Limits on short-range order in an alloy on the trillium lattice

The infinite trillium lattice has sites (2,1,−1), (0,0,0), (−1,2,1), (1,−1,2), repeated with periods (4,0,0), (0,4,0) and (0,0,4), with metric R² = x² + y² + z². A fraction θ of the sites hold solute atoms (n = 1), and the rest host atoms (n = 0). Each symmetry class of pairs has a mean P = ⟨nᵢnⱼ⟩ and a Warren–Cowley parameter α = (P − θ²)/(θ − θ²).

class | R² | example | pairs per site
1 | 6 | (2,1,−1) to (0,0,0) | 3
3 | 16 | (0,0,0) to (4,0,0) | 3
4 | 22 | (0,0,0) to (−3,3,2) | 3

Bound α₄ from both sides, over all arrangements with (θ, α₁, α₃) = (1/2, 0.25, 0.6), (1/2, −0.15, −0.5), (1/6, 0.2, 0.4), (1/4, −0.25, 0.6) or (1/3, −0.4, 0.5).

An inequality that holds in every state of a small cluster can be averaged over all the cluster's symmetry images. That makes it a linear constraint on the moments (θ, P₁, P₃, P₄) in any configuration, periodic or not. Below, a, b, c, … are the values on a cluster's sites, in order, and brackets give the classes of their pairs. Coexisting domains of periodic structures attain any weighted mean of their moments.

For (1/2, 0.25, 0.6), P = (1 + α)/4.
On the equilateral triangle a (−2,1,−1), b (0,0,0), c (−1,2,1) [all pairs in class 1], the integer N = a+b+c has ⟨N⟩ = 3θ and ⟨N²⟩ = 3θ + 6P₁, so (N−1)(N−2) ≥ 0 gives L₁ = 1 − 3θ + 3P₁ ≥ 0.
P₁ = (3θ + L₁ − 1)/3 ≥ 1/6, so α₁ ≥ −1/3. Let I be solute atoms only where y ≡ 0 mod 2 (4-site cell, space group C222₁), with moments (1/2, 1/6, 1/2, 1/6). Pure I attains it.
On (2,1,−1), (0,0,0) [in class 1], L₂ = ⟨b(1−a)⟩ = θ − P₁ ≥ 0.
P₁ = θ − L₂ ≤ 1/2, so α₁ ≤ 1. Let II be the pure host, with moments (0, 0, 0, 0). Let III be the pure solute, with moments (1, 1, 1, 1). The mixture (1/2) II + (1/2) III attains it.

Now fix α₁ = 0.25, so that P₁ = 5/16.
On the triangle a (2,1,−1), b (0,0,0), c (4,0,0) [ab, ac in class 1; bc in 3], (b+c−a)(b+c−a−1) ≥ 0 gives L₃ = θ − 2P₁ + P₃ ≥ 0.
P₃ = 2P₁ + L₃ − θ ≥ 1/8, so α₃ ≥ −1/2. Let IV be solute atoms only where x − y − z ≡ 0, 6 mod 8 (8-site cell, space group R3), with moments (1/2, 1/4, 0, 1/4). The mixture (1/8) II + (3/4) IV + (1/8) III attains it.
On (0,0,0), (4,0,0) [in class 3], L₄ = ⟨b(1−a)⟩ = θ − P₃ ≥ 0.
P₃ = θ − L₄ ≤ 1/2, so α₃ ≤ 1. The mixture (7/32) II + (9/16) I + (7/32) III attains it.

Now fix α₃ = 0.6, so that P₁ = 5/16 and P₃ = 2/5.
On (2,1,−1), (0,0,0), (−1,−2,1) [ab, bc in 1; ac in 4], (a−b+c)(a−b+c−1) ≥ 0 gives L₅ = θ − 2P₁ + P₄ ≥ 0.
P₄ = 2P₁ + L₅ − θ ≥ 1/8, so α₄ ≥ −1/2. Let V be solute atoms only where 2x + 2y − z ≡ 0, 1, 3, 6, 7, 8, 9, 22 mod 24 (24-site cell, space group P1), with moments (1/3, 7/36, 7/72, 1/18). Let VI be solute atoms only where z ≡ 0, 1, 5 mod 6 (12-site cell, space group C222₁), with moments (1/2, 5/18, 7/18, 1/18). The mixture (83/1280) II + (3/80) V + (105/128) VI + (99/1280) III attains it.
On (0,0,0), (4,0,0), (2,−3,3) [ab in 3; ac, bc in 4], (a+b−c)(a+b−c−1) ≥ 0 gives L₆ = θ + P₃ − 2P₄ ≥ 0.
P₄ = (θ + P₃ − L₆)/2 ≤ 9/20, so α₄ ≤ 4/5. Let VII be solute atoms only where 2x + 2y − z ≡ 0, 1, 2, 5, 9, 11, 15, 18, 19, 20, 22 mod 24 (24-site cell, space group C2), with moments (11/24, 11/72, 13/72, 23/72). Let VIII be solute atoms only where y − z ≡ 0, 1, 5, 6, 10, 12 mod 16 (16-site cell, space group P2₁2₁2), with moments (1/2, 1/6, 1/3, 5/12). The mixture (103/480) II + (1/20) VII + (31/60) VIII + (7/32) III attains it. These bounds on α₄ span 65% of a lone pair's range, −1 to 1.

For (1/2, −0.15, −0.5), P = (1 + α)/4, so P₁ = 17/80 and P₃ = 1/8.
On the sites of L₆, (a+b+c−1)(a+b+c−2) ≥ 0 gives L₇ = 1 − 3θ + P₃ + 2P₄ ≥ 0.
P₄ = (3θ + L₇ − 1 − P₃)/2 ≥ 3/16, so α₄ ≥ −1/4. Let IX be solute atoms only where 2x + y + z ≡ 0, 5, 7 mod 8 (8-site cell, space group P4₃), with moments (1/2, 1/6, 1/6, 1/6). The mixture (39/80) IX + (2/5) IV + (9/80) VI attains it.
P₄ = (θ + P₃ − L₆)/2 ≤ 5/16, so α₄ ≤ 1/4. Let X be solute atoms only at (2,1,−1), (2,5,−1), (0,−4,0), (0,0,0), (4,4,0), (3,−2,1), (−1,2,1), (7,2,1), (1,−1,2), (1,3,2), (2,5,3), (1,−1,6), with periods (4,0,4), (−4,4,4), (4,8,−4) (24-site cell, space group P1), with moments (1/2, 1/6, 7/36, 11/36). The mixture (9/50) X + (27/100) VIII + (11/20) IV only reaches 11/50. These bounds on α₄ span 25% of a lone pair's range, −1 to 1.

For (1/6, 0.2, 0.4), P = (1 + 5α)/36, so P₁ = 1/18 and P₃ = 1/12.
Trivially P₄ ≥ 0, so α₄ ≥ −1/5. Let XI be solute atoms only at (0,0,0), (3,−2,1), (1,3,2), with periods (4,4,4), (4,−4,4), (−4,4,4) (16-site cell, space group R3), with moments (3/16, 0, 0, 0). Let XII be solute atoms only where x ≡ 3 mod 4 (4-site cell, space group R32), with moments (1/4, 0, 1/4, 0). Let XIII be solute atoms only at (2,1,−5), (2,1,−1), (0,0,0), (3,−6,1), (3,2,1), (1,−5,2), (1,−1,6), (2,1,7), (0,0,8), with periods (4,0,0), (0,8,−8), (0,4,12) (32-site cell, space group C2), with moments (9/32, 1/8, 11/96, 0). The mixture (61/162) II + (4/81) XI + (7/54) XII + (4/9) XIII attains it.
P₄ = (θ + P₃ − L₆)/2 ≤ 1/8, so α₄ ≤ 7/10. The mixture (35/54) II + (2/9) VII + (7/54) VIII attains it. These bounds on α₄ span 75% of a lone pair's range, −1/5 to 1.

For (1/4, −0.25, 0.6), P = (1 + 3α)/16, so P₁ = 1/64 and P₃ = 7/40.
Trivially P₄ ≥ 0, so α₄ ≥ −1/3. Let XIV be solute atoms only where x + y − z ≡ 0 mod 3 (12-site cell, space group P321), with moments (1/3, 1/12, 0, 0). The mixture (49/295) XI + (3183/4720) XII + (33/590) XIII + (489/4720) XIV attains it.
On the tetrahedron a (1,−1,2), b (1,3,2), c (4,0,0), d (0,0,0) [da in 1; ab, cd in 3; bc in 4], one of a = b, b = c, c = d, d ≠ a must fail. Their failure rates obey 2(2θ − 2P₃) + (2θ − 2P₄) + (1 − 2θ + 2P₁) ≥ 1, or L₈ = 2θ + P₁ − 2P₃ − P₄ ≥ 0.
P₄ = 2θ + P₁ − 2P₃ − L₈ ≤ 53/320, so α₄ ≤ 11/20. Let XV be solute atoms only where z ≡ 0 mod 3 (12-site cell, space group P4₁2₁2), with moments (1/3, 0, 2/9, 2/9). The mixture (87/320) II + (3/80) XII + (27/40) XV + (1/64) III attains it. These bounds on α₄ span 66% of a lone pair's range, −1/3 to 1.

For (1/3, −0.4, 0.5), P = (1 + 2α)/9, so P₁ = 1/45 and P₃ = 2/9.
On a (2,1,−1), b (0,0,0), c (4,0,0), d (3,2,1), e (1,−1,2), f (1,3,2), g (2,1,3), add these lines, whose means follow the arrows:
  b + e − 2(a + g) − 4(c + d + f) → −14θ
  5(cd + df) + 2(ac + ad + dg + fg) + be → 19P₁
  −(bc + ef) → −2P₃
  5cf → 5P₄
  2(af + cg) − (bd + bf + ce + de) → 0, in a further class 2, with R² = 14
Over 2⁷ states the least sum is −4, so L₉ = 4 − 14θ + 19P₁ − 2P₃ + 5P₄ ≥ 0.
P₄ = (14θ + 2P₃ + L₉ − 4 − 19P₁)/5 ≥ 31/225, so α₄ ≥ 3/25. Let XVI be solute atoms only at (2,1,−1), (0,0,0), (3,−2,1), (1,3,2), (−2,1,3), (2,1,3), with periods (4,4,4), (4,−4,4), (−4,4,4) (16-site cell, space group R3), with moments (3/8, 1/16, 1/8, 1/16). The mixture (16/75) XII + (13/25) XV + (16/75) XVI + (4/75) I attains it.
On the tetrahedron a (0,0,0), b (4,0,0), c (1,3,2), d (−2,1,−1) [da in 1; ab in 3; bc, cd in 4], one of a = b, b = c, c = d, d ≠ a must fail. Their failure rates obey (2θ − 2P₃) + 2(2θ − 2P₄) + (1 − 2θ + 2P₁) ≥ 1, or L₁₀ = 2θ + P₁ − P₃ − 2P₄ ≥ 0.
P₄ = (2θ + P₁ − P₃ − L₁₀)/2 ≤ 7/30, so α₄ ≤ 11/20. The mixture (1/15) II + (4/5) XV + (2/15) VIII attains it. These bounds on α₄ span 29% of a lone pair's range, −1/2 to 1. They rule out α₄ = 0.

The searches whose results were kept took 0.2 s, with candidate clusters and inequalities already listed.